Josephson array at offset charge 1/4 on the honeycomb lattice: moment bootstrap

On the infinite honeycomb lattice, each site has a phase θ and an integer charge n = −i∂/∂θ. A site has 3 neighbours. With ν = n − 1/4 and θ_ij = θ_i − θ_j,
H = ½ Σ ν_i² − ½ Σ_⟨ij⟩ cos θ_ij.
Bound the ground-state energy per site, e.

Bounds and proved ranges are rounded outwards (lower ends down, upper ends up). Gaps come from the rounded bounds.

A first lower bound is an uncertainty relation. Let C + iS = ½ Σ_j exp i(θ − θ_j) around a site, so that C² + S² ≤ 9/4. For A = ν − i(1/2)S, A†A ≥ 0 reads ν² ≥ ½C − ¼S². A site's energy is at least ½ν² − ½C ≥ (1/8)C² − ¼C − 9/32, so e ≥ −13/32. Using instead ν² ≥ 1/16 and C ≤ 3/2 gives −23/32.

Trial states give the upper bounds −0.2046 from a mean-field product with ⟨n⟩ = 0.24 and |⟨exp iθ⟩| = 0.76; −0.2164 from a product of clusters of 4 sites.

The bootstrap works with the moments of a large periodic lattice's ground state, which stays a ground state when averaged over the space group, complex conjugation and the global phase. Let 1 be a neighbour of site 0, with a prime for another such neighbour, and average over the choices. Products are Weyl-ordered. Then
e = ½⟨ν²⟩ − ¾⟨cos(θ₀ − θ₁)⟩.
Minimizing this under constraints that the ground state obeys gives a lower bound. For any operators O, the matrix ⟨O†O′⟩ is positive (positivity), and ⟨[H, O]⟩ = 0 (stationarity). As no O can lower the energy, the matrix G(O, O′) = ½⟨O†[H, O′] + O′†[H, O]⟩ is positive too (stability). For example,
⟨[H, ν₀ exp i(θ₀ − θ₁)]⟩ = −1/4 − ½⟨cos(θ₁ − θ₁′)⟩ − ⟨ν₀ν₁ cos(θ₀ − θ₁)⟩ + ⟨ν₀² cos(θ₀ − θ₁)⟩ + ¼⟨cos(2θ₀ − 2θ₁)⟩ + ½⟨cos(2θ₀ − θ₁ − θ₁′)⟩ = 0
G(exp(iθ), exp(iθ)) = 1/2 + ⟨ν⟩
G(exp(−iθ), exp(−iθ)) = 1/2 − ⟨ν⟩
G(exp i(θ₀ − θ₁), exp i(θ₀ − θ₁)) = 1

The first rung is positivity for the operators 1, ν₀, and ν_j and exp ±iθ_0j for the 3 neighbours j of site 0. Later rungs add stationarity and stability, which grow with the moments in use, and these groups of operators (not counting any that the first rung has):
phases (19 operators): exp iθ within three steps
far (51 operators): ν and exp iθ_ij on bonds with an end within two steps
two-step (18 operators): exp iθ_ik for two-step paths ijk that contain site 0
doubles (36 operators): exp 2iθ_ij on bonds with an end within one step, and exp ±i(θ_ji + θ_jk) for paths ijk that contain site 0
kicks (112 operators): exp iθ_i times 1, ν_i, ν_j or exp iθ_ij, and adjoints, on the same bonds
currents (36 operators): ν_i exp ±iθ_ij there
integers: ⟨O†N(N − 1)O′⟩ is positive for phase factors O, as N = n₀ or n₀ + n_j is a whole number
Each dual certificate is checked in interval arithmetic. Its residual is controlled by a priori bounds from ⟨ν²⟩ ≤ 1.6, which holds because e is at most the energy of n = 0.

Each row keeps the earlier constraints. Where there was a choice, the first column shows the gap that each candidate would leave, and the best was taken. Gaps to −0.2164 are relative to the best trial state's gain over the state n = 0, which is 1/32 + 0.2164 ≈ 0.2477.
gap if added | added | moments | largest matrix | e ≥ | gap | seconds (other candidates excluded)
– | first rung | 10 | 11 | −0.3504 | 54% | 0.02
phases 54%, far 45%, two-step 43%, doubles 33%, kicks 24%, currents 27%, integers 54%, stationarity 54%, stability 54% | kicks | 134 | 56 | −0.2763 | 24% | 0.1
phases 24%, far 23%, two-step 24%, doubles 24%, currents 24%, integers 24%, stationarity 24%, stability 24% | far | 182 | 62 | −0.2739 | 23% | 0.2
phases 23%, two-step 23%, doubles 22%, currents 21%, integers 23%, stationarity 23%, stability 23% | currents | 277 | 98 | −0.2692 | 21% | 0.4
phases 21%, two-step 20%, doubles 17%, integers 20%, stationarity 19%, stability 21% | doubles | 436 | 134 | −0.2592 | 17% | 0.9
phases 17%, two-step 16%, integers 17%, stationarity 17%, stability 17% | two-step | 529 | 152 | −0.2571 | 16% | 1
phases 16%, integers 16%, stationarity 16%, stability 16% | stationarity | 529 | 152 | −0.2564 | 16% | 2
phases 16%, integers 16%, stability 16% | integers | 882 | 152 | −0.2556 | 16% | 3
phases 16%, stability 16% | phases | 906 | 152 | −0.2556 | 16% | 2
– | stability | 1244 | 152 | −0.2556 | 16% | 3
The last rung has 50 stationarity equations. Its gap is 21% without currents, 18% without far, 17% without doubles, 17% without two-step and still 16% without any one of stationarity, integers, kicks, phases or stability.

Some optimal moments of the first and last rungs follow. They are uncertified, and quantities at an optimum use their unrounded values. Extremizing a moment on the last rung, with the energy held below the best trial state's, proves a range for it. A dash marks a first-rung moment that isn't in e.
moment | first rung | last rung | proved range
⟨ν⟩ | – | −0.02 | −0.18 to 0.17
⟨ν²⟩ | 0.28 | 0.40 | 0.31 to 0.57
⟨cos(θ₀ − θ₁)⟩ | 0.65 | 0.61 | 0.49 to 0.67
⟨ν₀ν₁⟩ | – | −0.09 | −0.20 to −0.006
⟨cos(2θ₀ − 2θ₁)⟩ | – | 0.13 | 0.04 to 0.19
The mean charge ⟨n⟩ = ⟨ν⟩ + 1/4 is strictly between 0 and 1, which excludes a Mott insulator of integer filling. In all, −0.2556 ≤ e ≤ −0.2164. Fitted to the last rung's moments, the operator A ≈ ν₀ + 0.019 − 0.45i Σ_j sin θ_0j + 0.059i Σ_j sin 2θ_0j has ⟨A†A⟩ = 0.017 before rounding, against 0.40 for its first term alone, so its square is a nearly tight constraint.

With kicks, far, currents, doubles and two-step added, at other Josephson couplings:
factor | e ≥ | trial state's e | ⟨ν⟩
1/4 | −0.013 | 0.020 | −0.26 to 0.26
1/2 | −0.065 | −0.023 | −0.29 to 0.29
2 | −0.760 | −0.717 | −0.29 to 0.29
4 | −1.918 | −1.857 | −0.35 to 0.35